Ground-state phase diagram of the Ising model on the rectangular lattice

The infinite rectangular lattice consists of the integer points (x, y), with metric R² = x² + 2y². Each site has a spin σ = ±1, and H = Σ J σᵢσⱼ, counting each pair once, with couplings labelled by symmetry class.

class | R² | example | pairs per site
1 | 1 | (0,0) to (1,0) | 1
2 | 2 | (0,0) to (0,1) | 1
5 | 6 | (0,0) to (2,1) | 2
7 | 9 | (0,0) to (1,2) | 2

Bound the ground-state energy per site, E₀, for all real J₁, J₂, J₅ and J₇.

With spatial averages C = ⟨σᵢσⱼ⟩, the energy per site is E = J₁C₁ + J₂C₂ + 2J₅C₅ + 2J₇C₇. An inequality that holds in every state of a small cluster can be averaged over all the cluster's symmetry images. That makes it a linear constraint on these moments in any configuration, periodic or not. Below, a, b, c, … are the values on a cluster's sites, in order, and brackets give the classes of their pairs.

On the parallelogram a (1,1), b (0,1), c (0,0), d (−1,0) [ab, cd in class 1; bc in 2; da in 5], one of a = b, b = c, c = d, d ≠ a must fail. Their failure rates obey 2(1 − C₁)/2 + (1 − C₂)/2 + (1 + C₅)/2 ≥ 1, or L₁ = 2 − 2C₁ − C₂ + C₅ ≥ 0.
On the parallelogram a (0,0), b (−1,0), c (1,1), d (0,1) [ab, cd in 1; da in 2; bc in 5], one of a = b, b = c, c = d, d ≠ a must fail. Their failure rates obey 2(1 − C₁)/2 + (1 − C₅)/2 + (1 + C₂)/2 ≥ 1, or L₂ = 2 − 2C₁ + C₂ − C₅ ≥ 0.
On a (1,0), b (0,0), c (0,1), d (0,2) [ab in 1; bc, cd in 2; da in 7], one of a = b, b = c, c = d, d ≠ a must fail. Their failure rates obey (1 − C₁)/2 + 2(1 − C₂)/2 + (1 + C₇)/2 ≥ 1, or L₃ = 2 − C₁ − 2C₂ + C₇ ≥ 0.
On a (1,0), b (0,0), c (2,1), d (0,2) [ab in 1; bc, cd in 5; da in 7], one of a = b, b = c, c = d, d ≠ a must fail. Their failure rates obey (1 − C₁)/2 + 2(1 − C₅)/2 + (1 + C₇)/2 ≥ 1, or L₄ = 2 − C₁ − 2C₅ + C₇ ≥ 0.
On a (1,0), b (2,0), c (0,1), d (−1,−1) [ab in 1; bc, da in 5; cd in 7], one of a = b, b ≠ c, c ≠ d, d ≠ a must fail. Their failure rates obey (1 − C₁)/2 + 2(1 + C₅)/2 + (1 + C₇)/2 ≥ 1, or L₅ = 2 − C₁ + 2C₅ + C₇ ≥ 0.
On the parallelogram a (1,0), b (0,0), c (0,−1), d (1,1) [ab in 1; bc, da in 2; cd in 7], one of a = b, b ≠ c, c ≠ d, d ≠ a must fail. Their failure rates obey (1 − C₁)/2 + 2(1 + C₂)/2 + (1 + C₇)/2 ≥ 1, or L₆ = 2 − C₁ + 2C₂ + C₇ ≥ 0.
On a (0,1), b (0,0), c (1,2), d (2,0) [ab in 2; da in 5; bc, cd in 7], one of a = b, b = c, c = d, d ≠ a must fail. Their failure rates obey (1 − C₂)/2 + 2(1 − C₇)/2 + (1 + C₅)/2 ≥ 1, or L₇ = 2 − C₂ + C₅ − 2C₇ ≥ 0.
On the sites of L₇, one of a = b, b ≠ c, c ≠ d, d ≠ a must fail. Their failure rates obey (1 − C₂)/2 + 2(1 + C₇)/2 + (1 + C₅)/2 ≥ 1, or L₈ = 2 − C₂ + C₅ + 2C₇ ≥ 0.
On a (0,1), b (2,0), c (1,2), d (0,0) [da in 2; ab in 5; bc, cd in 7], one of a = b, b = c, c = d, d ≠ a must fail. Their failure rates obey (1 − C₅)/2 + 2(1 − C₇)/2 + (1 + C₂)/2 ≥ 1, or L₉ = 2 + C₂ − C₅ − 2C₇ ≥ 0.
On the sites of L₉, one of a = b, b ≠ c, c ≠ d, d ≠ a must fail. Their failure rates obey (1 − C₅)/2 + 2(1 + C₇)/2 + (1 + C₂)/2 ≥ 1, or L₁₀ = 2 + C₂ − C₅ + 2C₇ ≥ 0.
On the parallelogram a (1,0), b (1,1), c (0,−1), d (0,0) [da in 1; ab, cd in 2; bc in 7], one of a = b, b = c, c = d, d ≠ a must fail. Their failure rates obey 2(1 − C₂)/2 + (1 − C₇)/2 + (1 + C₁)/2 ≥ 1, or L₁₁ = 2 + C₁ − 2C₂ − C₇ ≥ 0.
On a (1,0), b (−1,−1), c (0,1), d (2,0) [da in 1; ab, cd in 5; bc in 7], one of a = b, b = c, c = d, d ≠ a must fail. Their failure rates obey 2(1 − C₅)/2 + (1 − C₇)/2 + (1 + C₁)/2 ≥ 1, or L₁₂ = 2 + C₁ − 2C₅ − C₇ ≥ 0.
On a (1,0), b (0,2), c (2,1), d (0,0) [da in 1; bc, cd in 5; ab in 7], one of a = b, b ≠ c, c ≠ d, d ≠ a must fail. Their failure rates obey (1 − C₇)/2 + 2(1 + C₅)/2 + (1 + C₁)/2 ≥ 1, or L₁₃ = 2 + C₁ + 2C₅ − C₇ ≥ 0.
On a (1,0), b (0,2), c (0,1), d (0,0) [da in 1; bc, cd in 2; ab in 7], one of a = b, b ≠ c, c ≠ d, d ≠ a must fail. Their failure rates obey (1 − C₇)/2 + 2(1 + C₂)/2 + (1 + C₁)/2 ≥ 1, or L₁₄ = 2 + C₁ + 2C₂ − C₇ ≥ 0.
On the parallelogram a (0,1), b (0,0), c (−1,0), d (1,1) [bc, da in 1; ab in 2; cd in 5], one of a = b, b ≠ c, c ≠ d, d ≠ a must fail. Their failure rates obey (1 − C₂)/2 + 2(1 + C₁)/2 + (1 + C₅)/2 ≥ 1, or L₁₅ = 2 + 2C₁ − C₂ + C₅ ≥ 0.
On the parallelogram a (1,1), b (−1,0), c (0,0), d (0,1) [bc, da in 1; cd in 2; ab in 5], one of a = b, b ≠ c, c ≠ d, d ≠ a must fail. Their failure rates obey (1 − C₅)/2 + 2(1 + C₁)/2 + (1 + C₂)/2 ≥ 1, or L₁₆ = 2 + 2C₁ + C₂ − C₅ ≥ 0.

These enclose a polytope with 8 vertices. As E is linear, its least value at a vertex bounds E₀ from below.

vertex | k with Lₖ = 0 | C₁ | C₂ | C₅ | C₇ | E
I | 1, 2, 3, 4, 7, 9, 11, 12 | 1 | 1 | 1 | 1 | J₁ + J₂ + 2J₅ + 2J₇
II | 1, 2, 5, 6, 7, 9, 13, 14 | 1 | −1 | −1 | 1 | J₁ − J₂ − 2J₅ + 2J₇
III | 3, 4, 8, 10, 11, 12, 15, 16 | −1 | 1 | 1 | −1 | J₂ + 2J₅ − J₁ − 2J₇
IV | 5, 6, 8, 10, 13, 14, 15, 16 | −1 | −1 | −1 | −1 | −J₁ − J₂ − 2J₅ − 2J₇
V | 1, 2, 3, 4, 5, 6, 8, 10 | 1 | 0 | 0 | −1 | J₁ − 2J₇
VI | 1, 3, 5, 7, 8, 11, 13, 15 | 0 | 1 | −1 | 0 | J₂ − 2J₅
VII | 2, 4, 6, 9, 10, 12, 14, 16 | 0 | −1 | 1 | 0 | 2J₅ − J₂
VIII | 7, 9, 11, 12, 13, 14, 15, 16 | −1 | 0 | 0 | 1 | 2J₇ − J₁

Periodic structures realize these:
I: σ = +1 everywhere.
II: σ = −1 only where y ≡ 0 mod 2 (2-site cell).
III: σ = −1 only where x ≡ 0 mod 2 (2-site cell).
IV: σ = −1 only where x + y ≡ 0 mod 2 (2-site cell).
V: σ = −1 only where y ≡ 0, 1 mod 4 (4-site cell).
VI: σ = −1 only where x ≡ 0, 1 mod 4 (4-site cell).
VII: σ = −1 only where x + 2y ≡ 0, 1 mod 4 (4-site cell).
VIII: σ = −1 only where 2x + y ≡ 0, 1 mod 4 (4-site cell).

As all 8 are realized, the bound is always exact. A realized vertex is a ground state wherever no adjacent vertex (in brackets) is lower, for example:
VI: J₁ + 4J₅ + 2J₇ ≥ 0 (I), J₁ + 2J₇ ≥ 2J₂ (II), 4J₅ ≥ J₁ + 2J₇ (III), J₁ + 2J₂ + 2J₇ ≤ 0 (IV), J₁ + 2J₅ ≥ J₂ + 2J₇ (V), 2J₅ + 2J₇ ≥ J₁ + J₂ (VIII).
VII: J₁ + 2J₂ + 2J₇ ≥ 0 (I), J₁ + 2J₇ ≥ 4J₅ (II), 2J₂ ≥ J₁ + 2J₇ (III), J₁ + 4J₅ + 2J₇ ≤ 0 (IV), J₁ + J₂ ≥ 2J₅ + 2J₇ (V), J₂ + 2J₇ ≥ J₁ + 2J₅ (VIII).
VIII: 2J₁ + J₂ + 2J₅ ≥ 0 (I), 2J₁ ≥ J₂ + 2J₅ (II), J₂ + 2J₅ ≥ 4J₇ (III), J₂ + 2J₅ + 4J₇ ≤ 0 (IV), J₁ + J₂ ≥ 2J₅ + 2J₇ (VI), J₁ + 2J₅ ≥ J₂ + 2J₇ (VII).

The last table starts from the box in which each moment has its own range, and admits the Lₖ by cluster size. It counts the region's vertices and those that a structure realizes. The searches whose results were kept took 0.02 s, with candidate clusters and inequalities already listed.

inequalities | vertices | realized | relative volume
none | 16 | 4 | 3.00
up to 4 sites | 8 | 8 | 1.00